Random isotopes in a harmonic bcc lattice: the zero-point energy

Atoms of mass 1 (A) and 1/2 (B) on an infinite bcc lattice with A atoms at the corners of cubes and B atoms at their centres move in three dimensions. A spring along the unit vector d costs ½K(d·(x_i − x_j))², with K = 1 to first neighbours (4 springs per atom). Independently, with probability 1/4, each A atom has its mass multiplied by 4.
Bound the quantum ground-state energy per atom, e, with ħ = 1.

Bounds and ranges, including those in percent, are rounded outwards (lower ends down, upper ends up). Gaps and other percentages come from the printed bounds.

Let ξ = 1 or 1/4 be the factor on an A atom's inverse mass, so that ξ_k = ⟨ξᵏ⟩ = 13/16, 49/64, 193/256, 769/1024. With D the force-constant matrix in mass-weighted coordinates, e = ½ tr √D per atom. This is 2.76667 to 2.77024 if every ξ = 1, and 2.22629 to 2.22848 if every ξ = 1/4. It is jointly concave in the ξ's and, as a trace norm, jointly convex in their square roots. By Jensen's inequality, the uniform crystal with ξ = 13/16 gives e ≤ 2.6610, and that with ξ = 49/64 = ⟨√ξ⟩² gives e ≥ 2.6285. With Φ the force constants, D has the spectrum of D′ = √Φ M⁻¹ √Φ, which is linear in the ξ's. Raising one ξ lowers D′^(−1/2), and with it the slope of e in any other, so e is also concave in the probability. Two pure domains thus give e ≥ 3/4 × 2.76667 + 1/4 × 2.22629 ≥ 2.6315.

At most μ₀ = 3 modes per atom can have ω > 0. The moments μ_k = tr Dᵏ per atom are sums over closed walks on the atoms. Staying has the matrix weight Σ K ddᵀ/m, and stepping along a spring −K ddᵀ/m. Using one A atom j times brings a factor ξ_j:
μ₁ = 8 + 4ξ₁ = 45/4
μ₂ = 128/3 + 16ξ₁ + (32/3)ξ₂ = 383/6
μ₃ = 2048/9 + 128ξ₁ + 64ξ₂ + (256/9)ξ₃ = 402
μ₄ = 32768/27 + (8192/9)ξ₁ + (4864/9)ξ₂ + (1568/27)ξ₁² + (2048/9)ξ₃ + (2048/27)ξ₄ = 189635/72

Now 2e sums ω over the modes, and μ_k sums ω²ᵏ. By Hölder's inequality, e ≤ ½√(μ₀μ₁) ≤ 2.9048 and e ≥ ½√(μ₁³/μ₂) ≥ 2.3614. Polynomials that are nonnegative for ω ≥ 0 and have no odd power beyond ω, summed over the modes, do better:
(ω − 1)²(ω − 2.5)²(ω² + 7ω + 14.75) = ω⁶ − 17ω⁴ + 138.1875ω² − 214.375ω + 92.1875 ≥ 0, so 428.75e ≤ 92.1875μ₀ + 138.1875μ₁ − 17μ₂ + μ₃, or e ≤ 2.6776.
ω(ω − 1.5)²(ω − 2.5)²(316ω³ + 2528ω² + 7201ω + 7680) = 316ω⁸ − 5597ω⁶ + 36387.25ω⁴ − 129135.9375ω² + 108000ω ≥ 0, so 216000e ≥ 129135.9375μ₁ − 36387.25μ₂ + 5597μ₃ − 316μ₄, or e ≥ 2.5359.

Such polynomials with n double roots need the moments up to μ_2n, and the best roots are Gauss nodes. The moments are exact, from an expansion in the fluctuations of ξ with the listed number of terms.
n | μ_2n/μ_(2n−1) | terms | e ≥ | e ≤ | gap/upper bound | seconds from n − 1 to n
2 | 6.55 | 1768 | 2.542 | 2.677 | 5.0% | 0.007
3 | 6.81 | 10648 | 2.591 | 2.654 | 2.4% | 0.03
4 | 6.98 | 58544 | 2.6121 | 2.6420 | 1.1% | 0.1
5 | 7.12 | 303952 | 2.6215 | 2.6396 | 0.69% | 0.8
6 | 7.23 | 1545216 | 2.6267 | 2.6374 | 0.41% | 5
The moments haven't caught up with the lower bound from uniform crystals, and 2.6315 ≤ e ≤ 2.6374.

The random mixture lies at most 0.23% above two pure domains. At other probabilities, with n = 5 or the domains for the lower bound:
probability | μ₁ | μ₂ | e ≥ | e ≤ | excess over domains
0.1 | 11.7 | 1007/15 | 2.7126 (domains) | 2.7198 | at most 0.27%
0.5 | 10.5 | 175/3 | 2.4964 (domains) | 2.5052 | at most 0.35%
0.75 | 9.75 | 317/6 | 2.3613 (domains) | 2.3699 | at most 0.37%
0.9 | 9.3 | 743/15 | 2.2803 (domains) | 2.2881 | at most 0.35%